Is the CCSD density matrix that of any state? FCS⁻ with C–F at 2.8 Å, (6e, 6o)

The model geometry is Cs, with these bond lengths in Å: C–F 1.40; C–S 1.68. Angle: S–C–F 110°. From there C–F is set to 2.8 Å, the pieces moving rigidly. H is the Coulomb Hamiltonian of 6 electrons in the 6 natural orbitals of a ¹A′ CASSCF/cc-pVDZ solution, with 13 inner orbitals (11 a′, 2 a″) kept full. This finite model is defined by its integrals in double precision, and its lower bounds say nothing about the continuum.

Orbitals (Cs labels; main atomic weights; outer means beyond the valence shells):
1 (a′): F 2p
2 (a′): σ(C–S); S 3p 53%, C 2p 43%
3 (a″): π(C–S); S 3p 69%, C 2p 30%
4 (a″): π*(C–S); C 2p 66%, S 3p 30%
5 (a′): σ*(C–S); C 2p 38%, S 3p 37%
6 (a′): outer F p

The determinant Φ with occupations |222000⟩ lies at −534.6890 hartree. E is H's lowest singlet eigenvalue, in millihartree (mEh) from there, and −E will be called the correlation energy. Which positivity conditions do the CCSD moments break, and does that take the CCSD energy below E?

Energy bounds are rounded outwards (lower ones down, upper ones up), and the Hartree–Fock, MP2, CCSD and CCSD(T) energies towards E. The bounds' gaps, and the percentages that follow, come from the printed numbers.

⟨H⟩ is linear in the one- and two-electron density matrices (the moments), so its minimum under conditions that every state obeys is a lower bound, here certified in interval arithmetic. The minimizing moments are called the optimum. With annihilators a, occupations n = a†a and their total N, ⟨B†B⟩ ≥ 0 for any linear combination B of monomials aa (D), a†a† (Q) or a†a (G). For aaa (T1) or a†aa (T2), the three-electron terms cancel in ⟨B†B + BB†⟩ ≥ 0. The moments are spin-invariant, and obey the sum rules ⟨X(N − 6)⟩ = ⟨XS_z⟩ = 0 for X = 1 or a†a.

Full CI (95 ¹A′ functions) gives a state Ψ with the leading weights |222000⟩ 0.939, |220200⟩ 0.026, |211110⟩ 0.017, |022002⟩ 0.0071, |202020⟩ 0.0070, |022011⟩ 0.00077. Ψ proves E ≤ −74.894 and is numerically exact, so a lower bound's gap to that is its own slack. MP2, CCSD (iterated from the CISD amplitudes) and CCSD(T) are floating-point values for the same H, on the restricted Hartree–Fock solution that Φ relaxes to. Its HOMO–LUMO gap is 0.47 hartree. In mEh from Φ, it lies at −1.808, MP2 at −57.422, CCSD at −73.468 and CCSD(T) at −74.455.

The CCSD moments are symmetrized matrix elements between its left (Λ) and right states. They obey the sum rules and give its energy, but since the two states differ, squares need not be positive. Like the optima, they are uncertified. In this selection, n with no arrow counts both spins, and S is an orbital's spin.
rounded mean of | Ψ | CCSD | DQG+T1+T2 | DQG
n₁ | 1.983 | 1.983 | 1.983 | 1.983
n₂ | 1.965 | 1.967 | 1.964 | 1.962
n₃ | 1.927 | 1.934 | 1.927 | 1.921
n₄ | 0.074 | 0.066 | 0.073 | 0.080
n₅ | 0.035 | 0.034 | 0.036 | 0.038
n₆ | 0.016 | 0.016 | 0.016 | 0.016
a†₄↑a†₄↓a₃↓a₃↑ | −0.160 | −0.152 | −0.159 | −0.165
a†₅↑a†₅↓a₂↓a₂↑ | −0.086 | −0.086 | −0.088 | −0.091
a†₆↑a†₆↓a₁↓a₁↑ | −0.086 | −0.086 | −0.086 | −0.087
S₂·S₅ | −0.012 | −0.011 | −0.012 | −0.013
S₃·S₄ | −0.012 | −0.012 | −0.011 | −0.011

An eigenvalue is the least value of a condition's mean square over B with coefficients of norm 1. For the CCSD moments:
condition | eigenvalue | its operator B
D | −0.00014 | 0.78 a₅↓a₅↑ − 0.61 a₄↓a₄↑ − 0.10 a₆↓a₅↑ + 0.10 a₆↑a₅↓ + …
Q | −0.00014 | 0.72 a†₂↑a†₂↓ − 0.68 a†₃↑a†₃↓ + …
G | −0.00014 | 0.50 a†₂↑a₅↑ − 0.50 a†₂↓a₅↓ + 0.49 a†₃↑a₄↑ − 0.49 a†₃↓a₄↓ + …
T1 | −0.00003 | 0.50 a₅↑a₃↓a₃↑ + 0.41 a₄↓a₃↑a₂↑ − 0.41 a₅↑a₄↑a₃↓ + 0.37 a₄↓a₄↑a₂↑ − 0.34 a₄↑a₃↓a₂↑ + …
T2 | −0.00036 | 0.45 n₄↑a₃↑ + 0.43 n₄↓a₃↑ − 0.39 a†₅↑a₄↑a₂↑ − 0.29 a†₅↓a₄↑a₂↓ + 0.27 n₅↓a₃↑ + …

CCSD violates D, for example on orbitals 2 [σ(C–S)], 3 [π(C–S)], 4 [π*(C–S)] and 5 [σ*(C–S)]. Take B₁ = a₃↑a₂↑ and B₂ = a₅↑a₄↑.
rounded mean of | Ψ | CCSD
B₁†B₁ = n₂↑n₃↑ | 0.94987 | 0.95320
B₂†B₂ = n₄↑n₅↑ | 0.00403 | 0.00282
B₁†B₂ = a†₂↑a†₃↑a₅↑a₄↑ | −0.05416 | −0.05249
In the last column the cross term's size exceeds the Cauchy–Schwarz limit √(0.95320×0.00282) = 0.05185. For B = B₁ + 17B₂, ⟨B†B⟩ = 0.95320 + 289×0.00282 − 34×0.05249 = −0.01648, against 0.27310 in Ψ.

CCSD violates Q, for example on orbitals 2 [σ(C–S)], 3 [π(C–S)] and 4 [π*(C–S)]. Take B₁ = a†₄↑a†₄↓, B₂ = a†₃↑a†₃↓ and B₃ = a†₂↑a†₂↓.
rounded mean of | Ψ | CCSD
B₁†B₁ = (1−n₄↑)(1−n₄↓) = 1 − n₄↑ − n₄↓ + n₄↑n₄↓ | 0.95457 | 0.95848
B₂†B₂ = (1−n₃↑)(1−n₃↓) = 1 − n₃↑ − n₃↓ + n₃↑n₃↓ | 0.02804 | 0.02452
B₃†B₃ = (1−n₂↑)(1−n₂↓) = 1 − n₂↑ − n₂↓ + n₂↑n₂↓ | 0.00850 | 0.00826
B₁†B₂ = a₄↓a₄↑a†₃↑a†₃↓ = a†₃↑a†₃↓a₄↓a₄↑ | −0.15970 | −0.15247
B₁†B₃ = a₄↓a₄↑a†₂↑a†₂↓ = a†₂↑a†₂↓a₄↓a₄↑ | −0.02234 | −0.02273
B₂†B₃ = a₃↓a₃↑a†₂↑a†₂↓ = a†₂↑a†₂↓a₃↓a₃↑ | 0.00529 | 0.00537
For B = 2B₁ + 13B₂ − 3B₃, the last column gives ⟨B†B⟩ = 4×0.95848 + 169×0.02452 + 9×0.00826 − 52×0.15247 + 12×0.02273 − 78×0.00537 = −0.02240, against 0.18460 in Ψ.

CCSD violates G, for example on orbitals 2 [σ(C–S)], 3 [π(C–S)], 4 [π*(C–S)] and 5 [σ*(C–S)]. Take B₁ = a†₄↑a₃↓, B₂ = a†₃↑a₄↓ and B₃ = a†₂↑a₅↓.
rounded mean of | Ψ | CCSD
B₁†B₁ = n₃↓(1−n₄↑) = n₃↓ − n₃↓n₄↑ | 0.95452 | 0.95841
B₂†B₂ = (1−n₃↑)n₄↓ = n₄↓ − n₃↑n₄↓ | 0.02799 | 0.02445
B₃†B₃ = (1−n₂↑)n₅↓ = n₅↓ − n₂↑n₅↓ | 0.00823 | 0.00797
B₁†B₂ = a†₃↓a₄↑a†₃↑a₄↓ = −a†₃↑a†₃↓a₄↓a₄↑ | 0.15970 | 0.15247
B₁†B₃ = a†₃↓a₄↑a†₂↑a₅↓ = −a†₂↑a†₃↓a₅↓a₄↑ | −0.01794 | −0.01817
B₂†B₃ = a†₄↓a₃↑a†₂↑a₅↓ = −a†₂↑a†₄↓a₅↓a₃↑ | −0.00444 | −0.00448
For B = 2B₁ − 13B₂ − 3B₃, the last column gives ⟨B†B⟩ = 4×0.95841 + 169×0.02445 + 9×0.00797 − 52×0.15247 + 12×0.01817 − 78×0.00448 = −0.02242, against 0.18702 in Ψ.

The lower bounds L are:
conditions | L | gap over −E | seconds
DQ | −228.857 | 206% | 0.04
DQG | −76.886 | 2.7% | 0.08
DQG+T1 | −75.963 | 1.4% | 0.1
DQG+T1+T2 | −75.049 | 0.21% | 0.6
Each comes with an identity ⟨H⟩ − L = a sum of squares, which holds for any moments that obey the sum rules. Split by condition, the certificates found give, in mEh:
certificate | moments | D | Q | G | T1 | T2 | rounding | ⟨H⟩ − L
DQ | Ψ | 60.044 | 93.918 | – | – | – | 0.001 | 153.963
DQ | CCSD | 60.858 | 94.531 | – | – | – | 0.000 | 155.389
DQG | Ψ | 0.134 | 0.136 | 1.721 | – | – | 0.001 | 1.992
DQG | CCSD | 0.138 | 0.206 | 3.074 | – | – | 0.000 | 3.418
DQG+T1 | Ψ | 0.022 | 0.025 | 0.980 | 0.041 | – | 0.001 | 1.069
DQG+T1 | CCSD | −0.005 | 0.106 | 2.290 | 0.104 | – | 0.000 | 2.495
DQG+T1+T2 | Ψ | 0.000 | 0.000 | 0.079 | 0.001 | 0.074 | 0.001 | 0.155
DQG+T1+T2 | CCSD | 0.000 | 0.000 | 0.242 | 0.021 | 1.319 | −0.001 | 1.581

CCSD is at least 1.426 mEh above E (about 1.9% of −E), although no state has its moments. CCSD(T) is at least 0.439 mEh above E (about 0.59% of −E). MP2 is at least 17.472 mEh above E (about 23% of −E).